Closed-walk bounds for the Γ-matrix Kitaev model on the ruby lattice, K = (1, 3)

Spins 3/2, each with five anticommuting Hermitian matrices Γ that square to 1, sit on the infinite ruby lattice (3.4.6.4). Its 2D cell has six sites (A1 to A6), and A4(0,1) is A4 shifted by (0,1) cells. Each cell's twelve bonds form two symmetry classes:
class 1, K₁ = 1: A1–A3, A1–A6, A2–A4, A2–A5, A3–A6, A4–A5 (making triangles)
class 2, K₂ = 3: A1–A2, A1–A4(0,1), A2–A3(−1,0), A3–A5(0,1), A4–A6(−1,0), A5–A6 (making hexagons)
A site uses a different Γ for each of its bonds in H = Σ K ΓᵢΓⱼ. Bound the ground-state energy per site, e, without assuming a flux sector.

Bounds are rounded outwards (lower ones down, upper ones up). Gaps come from the printed bounds.

Kitaev's mapping turns H into free Majorana fermions with conserved bond signs uᵢⱼ = −uⱼᵢ = ±1. For the best signs, e = −⟨|ε|⟩/2, averaged over the eigenvalues ε of Mᵢⱼ = iKuᵢⱼ. Row sums show |ε| ≤ 8. The moments μₙ = ⟨εⁿ⟩ count closed walks, and odd loops cancel against their reverses. Let w₁, w₂, w₃ be the mean product of iu around these loops, from −1 (π flux) to 1:
w₁: A1–A2–A5–A6, three squares a cell
w₂: A1–A2–A3(−1,0)–A5(−1,1)–A6(−1,1)–A4(0,1), one hexagon a cell
w₃: A1–A2–A4–A5–A6–A3, three hexagons a cell
With ΣK² = 20 at A1,
  μ₂ = 20
  μ₄ = 636 + 36w₁
  μ₆ = 23238 + 3240w₁ + 1458w₂ + 54w₃
  μ₈ = 912384 + 215136w₁ + 128304w₂ + 6912w₃ + 16848v
where −1 ≤ v ≤ 1 averages the 24 further loops a cell that 8 steps can trace.

Cauchy–Schwarz gives e ≥ −√μ₂/2 ≥ −2.2361. An even polynomial that touches t = |ε| from above at 3 and 6 uses more:
  32076 + 6075t² − 108t⁴ + t⁶ − 26244t = (t − 3)²(t − 6)²(99 + 18t + t²) ≥ 0.
Averaging gives 26244⟨|ε|⟩ ≤ 108126 − 648w₁ + 1458w₂ + 54w₃, which is at most 110286, at w₁ = −1, w₂ = 1 and w₃ = 1. So e ≥ −6127/2916 > −2.1012.

For a trial sector, take u = 1 along each bond as listed, but −1 on A1–A3 and A4–A6(−1,0), repeated in every cell. Then w₁ = −1, w₂ = 1 and w₃ = 1, and this sector has μ₄ = 600 and μ₆ = 21510. Hölder's inequality gives e ≤ −√(μ₂³/μ₄)/2 ≤ −1.8257, and polynomials under |ε| of degree 8, 12 and 60 give −2.0635, −2.0856 and −2.0921. An uncertified band sum is −2.0922.

Any even polynomial above |ε| on [0, 8] bounds e from below once every loop is given its worst flux. A linear program picks one of each degree, and Sturm's theorem checks it. The last two columns describe the uncertified optimum, and like the gap they use the loop relations.
degree | loop types | e ≥ | with loop relations | relative gap to −2.0921 | touches at t | w₁, w₂, w₃
2 | 0 | −2.2361 | −2.2361 | 6.9% | 4.5 | –
4 | 1 | −2.1562 | −2.1562 | 3.1% | 3.9, 8.0 | −1
6 | 3 | −2.1005 | −2.1005 | 0.40% | 3.0, 6.2 | −1, 1, 1
8 | 6 | −2.0997 | −2.0985 | 0.31% | 3.0, 6.1, 8.0 | −1, 1, 1
10 | 17 | −2.0955 | −2.0933 | 0.057% | 2.6, 3.9, 6.3 | −0.98, 1, 1
12 | 67 | −2.0955 | −2.0931 | 0.048% | 2.4, 3.7, 6.3, 8.0 | −1, 1, 1
14 | 241 | −2.0955 | −2.0927 | 0.029% | 2.3, 3.6, 5.5, 6.3 | −1.00, 1, 1
The 9978 loop relations at degree 14 are among the linear inequalities that follow when two loops' signs fix that of a third.

The best lower bound is the table's entry for degree 14 with loop relations, from a separate polynomial that isn't printed. So −2.0927 ≤ e ≤ −2.0921. At degree 14 with the loop relations, w₁ ≥ −0.96 would force e ≥ −2.0919, so over 98% of those squares have π flux; and w₂ ≤ 0.98 would force e ≥ −2.0915, so over 99% of those hexagons have zero flux; and w₃ ≤ 0.54 would force e ≥ −2.0920, so over 77% of those hexagons have zero flux.